A donor with mass ratio 5 in a magnetic field of 1.5, m = −1, odd in z: bounding the mean square radius from both sides by a moment bootstrap

An electron moves at distance r from a charge 1 fixed at the origin, and at distance ρ from the z axis. Its mass is 5 along z and 1 across, so throughout, the z terms of ∇² and of products of gradients are divided by 5. A magnetic field of strength 1.5 is parallel to z. In the symmetric gauge, and with spin left out, it adds 1.5²/8 times the squared distance from the axis, and 1.5/2 times the angular momentum about it. E is the lowest level with angular momentum −1 about the z axis that is odd in z. In the crystal's effective atomic units
  H = −∇²/2 + V, with V = −1/r − 3/4 + 9ρ²/32.
Take it as known from a trial state that E ≤ 0.327354. The trial state's other means are not bounds, however. The task is to bound the mean square radius in the exact state, without a basis set.

The configurations are 0 ≤ ρ ≤ r. The lowest state is unique and has no nodes beyond those that its symmetry forces, so it is χ times a function of r and ρ, where χ = (x − iy)z. As ∇²χ = 0, ∇²(χf) = χΔf, where Δf = ∇²f + 2∇χ·∇f/χ. Then
  |∇r|² = 1/5 + 4ρ²/(5r²), |∇ρ|² = 1, ∇r·∇ρ = ρ/r, Δr = 22/(5r) − 4ρ²/(5r³), Δρ = 3/ρ.
The quantity to bound is the mean of O = r². In the trial state, which comes from a large variational calculation, this mean is about 4.41 (computed).

Let ψ be the lowest state, ⟨X⟩ the mean of X with weight |ψ|², and g = ∇ ln(ψ/χ). For any function f, ⟨f(H − E)⟩ = 0, which after integrating by parts reads
  ⟨f|g|²/2 + f(V − E) − Δf/4⟩ = 0.
For any vector field Y, integrating by parts gives
  ⟨Y·g + div Y/2⟩ = 0,
where div includes the weight |χ|², so that div(h∇v) = ∇h·∇v + hΔv. Here Y and ∇f must stay bounded near the charges, have no jumps, and grow at most like a power, so that no boundary term is left. The bootstrap keeps a few of these identities, forgets that they come from a wave function, and allows any probability distribution of the configuration and of g that satisfies them. The bound is the most extreme mean of any allowed distribution. An identity that this distribution already satisfies can't improve it alone. One that it violates may not either, if other distributions tie with it. To prove a bound, add the identities with multipliers, so that f and Y become sums, and κ multiplies the virial theorem, ⟨|g|²/2 − V′/2⟩ = 0, where V′ is the derivative of V with respect to a dilation, which multiplies each term by its degree in length. Completing the square in g gives
  ⟨f(V − E) − κV′/2 − Δf/4 + div Y/2 − |Y|²/(2(f + κ))⟩ ≤ 0, provided that f ≥ 0 and f + κ ≥ 0.
As f ≥ 0, this stays true with E raised to 0.327354. Call the function in these brackets U. Then if O + U ≥ C everywhere, ⟨O⟩ ≥ C, and if O − U ≤ C everywhere, ⟨O⟩ ≤ C. “Proved” means that this was verified rigorously for all configurations by Bernstein subdivision. Proved bounds are rounded outwards. Limits are for ε → 0⁺, and a vanishing probability can still add to a mean that is large there. The distributions are rounded, so they meet even the kept identities only to within about 3% of their terms.

Each round scans a list of 17 simple identities for single additions, taking each f with its matching Y. It also looks for groups, by adding all the identities up to some degree and, if they gain, dropping the least useful in turn. It sets aside additions that gain too little, are numerically doubtful, or would bring more than 6 new identities or 14 in all. Of the rest it keeps the one with the largest estimate of ln(old gap/new gap)/(n + 1), even if another has a better bound. Here n is the number of identities added, and the gap is to the trial state's mean of O. Any other additions shown are picked afterwards, and only if their bounds are worse and don't nearly tie. The tests on the distributions also come afterwards, and play no part in the choice.

First the lower bound. Start with (1) and (2):
  (1) f = 1: ⟨|g|²⟩/2 − ⟨1/r⟩ − 3/4 + 9⟨ρ²⟩/32 − E = 0.
  (2) Y = ∇r: ⟨∇r·g⟩ + 11⟨1/r⟩/5 − 2⟨ρ²/r³⟩/5 = 0.
With f = 0.5 and Y = ∇r, ⟨O⟩ ≥ 0.8 is proved.
The allowed distribution with the smallest ⟨O⟩ is about this one (computed), which no wave function has:
  probability 1 at r = 0.92, ρ = 0.92 (perpendicular to the axis), with g = −2∇r

Round 1. Some of the candidate identities, tested on this distribution with E = 0.327354:
  (3) f = r: ⟨r|g|²⟩/2 − 11⟨1/r⟩/10 + ⟨ρ²/r³⟩/5 − 1 − 3⟨r⟩/4 + 9⟨rρ²⟩/32 − E⟨r⟩ = 0.
    Here the left side is 1.84 − 1.20 + 0.22 − 1.00 − 0.69 + 0.22 − 0.30 ≈ −0.91.
  (4) Y = r∇r: ⟨r∇r·g⟩ + 23/10 = 0.
    Here the left side is −1.84 + 2.30 ≈ 0.46.
  (5) The virial theorem, from ⟨[H, G]⟩ = 0 for the generator G of dilations: ⟨|g|²⟩/2 − ⟨1/r⟩/2 − 9⟨ρ²⟩/32 = 0.
    Here the left side is 2.00 − 0.54 − 0.24 ≈ 1.22.
  (6) Y = ρ∇ρ: ⟨ρ∇ρ·g⟩ + 2 = 0.
    Here the left side is −1.84 + 2.00 ≈ 0.16.
  (7) f = r²: ⟨r²|g|²⟩/2 − 23/10 − ⟨r⟩ − 3⟨r²⟩/4 + 9⟨r²ρ²⟩/32 − E⟨r²⟩ = 0.
    Here the left side is 1.69 − 2.30 − 0.92 − 0.63 + 0.20 − 0.28 ≈ −2.24.
  (8) Y = r²∇r: ⟨r²∇r·g⟩ + 12⟨r⟩/5 + 2⟨ρ²/r⟩/5 = 0.
    Here the left side is −1.69 + 2.21 + 0.37 ≈ 0.89.
Adding identities to those kept so far would give (computed):
  (3) and (4): ⟨O⟩ ≥ 1.6
  (5): ⟨O⟩ ≥ 1.8
  (3), (4), (5) and (6): ⟨O⟩ ≥ 3.3
  (7) and (8): ⟨O⟩ ≥ 1.4
Keep (3), (4), (5) and (6). Leaving one of them out would give, for example (computed):
  (3), (4) and (6) alone: ⟨O⟩ ≥ 2.4
  (3), (5) and (6) alone: ⟨O⟩ ≥ 2.1
With f = 0.61 + 0.006r, Y = (0.9 + 5r)∇r − 3.5ρ∇ρ and κ = 2, ⟨O⟩ ≥ 3.29 is proved.
The allowed distribution with the smallest ⟨O⟩ is about this one (computed), which no wave function has:
  probability 0.944 at r = 1.65, ρ = 1.65 (perpendicular to the axis), with g = −3.49∇r + 2.2∇ρ
  probability 0.056 at r = 3.7, ρ = 0 (along the axis), with g = −7.37∇r
  probability 0.13ε at r = ε, ρ = ε (at the origin, perpendicular to the axis), with g = −0.345∇r

Round 2. Some of the candidate identities, tested on this distribution with E = 0.327354:
  (9) Y = rρ∇ρ: ⟨rρ∇ρ·g⟩ + 2⟨r⟩ + ⟨ρ²/r⟩/2 = 0.
    Here the left side is −3.32 + 3.53 + 0.78 ≈ 0.99.
  (7) as above.
    Here the left side is 6.30 − 2.30 − 1.76 − 2.50 + 1.97 − 1.09 ≈ 0.62.
  (8) as above.
    Here the left side is −4.45 + 4.24 + 0.62 ≈ 0.41.
Adding identities to those kept so far would give (computed):
  (9): ⟨O⟩ ≥ 3.81
  (7) and (8): ⟨O⟩ ≥ 3.50
Keep (9). With f = 4.7 + 8.1r, Y = (8.6 + 24r)∇r + (6rρ − 18.9ρ)∇ρ and κ = 5, ⟨O⟩ ≥ 3.79 is proved.
The allowed distribution with the smallest ⟨O⟩ is about this one (computed), which no wave function has:
  probability 0.399 at r = 2.35, ρ = 2.35 (perpendicular to the axis), with g = −2.26∇r + 0.39∇ρ
  probability 0.34 at r = 1.97, ρ = 0.3 (at 9° to the axis), with g = −2.18∇r + 0.083∇ρ
  probability 0.24 at r = 0.96, ρ = 0.96 (perpendicular to the axis), with g = −1.81∇r + 0.722∇ρ
  probability 0.021 at r = 2, ρ = 0 (along the axis), with g = −2.19∇r

Round 3. Some of the candidate identities, tested on this distribution with E = 0.327354:
  (7) as above.
    Here the left side is 4.68 − 2.30 − 1.88 − 2.87 + 3.51 − 1.25 ≈ −0.11.
  (8) as above.
    Here the left side is −5.01 + 4.51 + 0.47 ≈ −0.03.
  (10) Y = ρ²∇r: ⟨ρ²∇r·g⟩ + 16⟨ρ²/r⟩/5 − 2⟨ρ⁴/r³⟩/5 = 0.
    Here the left side is −4.38 + 3.79 − 0.47 ≈ −1.06.
  (11) f = ρ²: ⟨ρ²|g|²⟩/2 − 2 − ⟨ρ²/r⟩ − 3⟨ρ²⟩/4 + 9⟨ρ⁴⟩/32 − E⟨ρ²⟩ = 0.
    Here the left side is 4.00 − 2.00 − 1.18 − 1.84 + 3.48 − 0.80 ≈ 1.66.
  (12) Y = rρ²∇r: ⟨rρ²∇r·g⟩ + 33⟨ρ²⟩/10 = 0.
    Here the left side is −9.94 + 8.10 ≈ −1.84.
Adding identities to those kept so far would give (computed):
  (7) and (8): ⟨O⟩ ≥ 3.83
  (10): ⟨O⟩ ≥ 3.83
  (7), (11) and (12): ⟨O⟩ ≥ 3.98
Keep (7), (11) and (12). Leaving one of them out would give, for example (computed):
  (7) and (11) alone: ⟨O⟩ ≥ 3.84
  (7) and (12) alone: ⟨O⟩ ≥ 3.83
With f = 0.11 + 7.4r + 0.3r² + 2.18ρ², Y = (6.7 + 22.4r + 1.8rρ²)∇r + (6rρ − 17.69ρ)∇ρ and κ = 8, ⟨O⟩ ≥ 3.96 is proved.
One more round was tried, but did not end in a better proved bound.

Now the upper bound. Start with (1) and (2).
No bound is found with these alone, so the search first adds (7), (8) and (13):
  (13) Y = r²ρ∇ρ: ⟨r²ρ∇ρ·g⟩ + 2⟨r²⟩ + ⟨ρ²⟩ = 0.
With f = 1.4 + 3.8r² and Y = (3 + 2r²)∇r + 2.6r²ρ∇ρ, ⟨O⟩ ≤ 5.99 is proved.
The allowed distribution with the largest ⟨O⟩ is about this one (computed), which no wave function has:
  probability 0.49 at r = 2.4, ρ = 0 (along the axis), with g = −0.623∇r
  probability 0.35 at r = 1.27, ρ = 1.27 (perpendicular to the axis), with g = −0.827∇r − 0.707∇ρ
  probability 0.16 at r = 3.1, ρ = 3.1 (perpendicular to the axis), with g = −0.59∇r − 2.04∇ρ
  probability 0.98ε² at r = 1/ε, ρ = 0 (far away, along the axis), with g = −0.526∇r

Round 1. Some of the candidate identities, tested on this distribution with E = 0.327354:
  (6) as above.
    Here the left side is −1.99 + 2.00 ≈ 0.01.
  (3) as above.
    Here the left side is 2.28 − 0.58 + 0.07 − 1.00 − 1.59 + 1.54 − 0.69 ≈ 0.03.
  (5) as above.
    Here the left side is 0.984 − 0.266 − 0.591 ≈ 0.127.
  (4) as above.
    Here the left side is −2.13 + 2.30 ≈ 0.17.
Adding identities to those kept so far would give (computed):
  (6): no gain (meaning under about 1% of what is left to gain)
  (3), (4), (5) and (6): ⟨O⟩ ≤ 4.80
  (4): ⟨O⟩ ≤ 5.73
Keep (3), (4), (5) and (6). Leaving one of them out would give, for example (computed):
  (3), (5) and (6) alone: ⟨O⟩ ≤ 5.66
  (3), (4) and (6) alone: ⟨O⟩ ≤ 5.30
With f = 0.08 + 10.2r + 5.89r², Y = (7.6 + 20r + 7.76r²)∇r + (4.4r²ρ − 12.5ρ)∇ρ and κ = 8, ⟨O⟩ ≤ 4.82 is proved.
The allowed distribution with the largest ⟨O⟩ is about this one (computed), which no wave function has:
  probability 0.32 at r = 2.56, ρ = 2.56 (perpendicular to the axis), with g = −1.51∇r − 0.575∇ρ
  probability 0.27 at r = 2.4, ρ = 0 (along the axis), with g = −1.51∇r
  probability 0.26 at r = 1, ρ = 1 (perpendicular to the axis), with g = −1.46∇r + 0.34∇ρ
  probability 0.15 at r = 2.4, ρ = 0.4 (at 10° to the axis), with g = −1.51∇r − 0.077∇ρ

Round 2. Some of the candidate identities, tested on this distribution with E = 0.327354:
  (11) as above.
    Here the left side is 4.73 − 2.00 − 1.09 − 1.79 + 3.94 − 0.78 ≈ 3.01.
  (9) as above.
    Here the left side is −4.71 + 4.17 + 0.54 ≈ 0.00.
  (14) Y = ρ³∇ρ: ⟨ρ³∇ρ·g⟩ + 3⟨ρ²⟩ = 0.
    Here the left side is −11.5 + 7.1 ≈ −4.4.
  (12) as above.
    Here the left side is −11.5 + 7.9 ≈ −3.6.
  (10) as above.
    Here the left side is −4.67 + 3.49 − 0.43 ≈ −1.61.
Adding identities to those kept so far would give (computed):
  (9), (11), (12) and (14): ⟨O⟩ ≤ 4.51
  (10) and (11): ⟨O⟩ ≤ 4.79
  (9): no gain
  (10): no gain
Keep (9), (11), (12) and (14). Leaving one of them out would give, for example (computed):
  (9), (11) and (14) alone: ⟨O⟩ ≤ 4.60
  (9), (11) and (12) alone: ⟨O⟩ ≤ 4.64
With f = 0.928 − 4.2r + 10.443r² − 5.69ρ², Y = (−0.28 − 12r + 18.86r² − 2.4rρ²)∇r + (15.24ρ − 21rρ + 7.83r²ρ − 2ρ³)∇ρ and κ = 2.6, ⟨O⟩ ≤ 4.51 is proved.
One more round was tried, but did not end in a better proved bound.

Together, 3.96 ≤ ⟨O⟩ ≤ 4.51.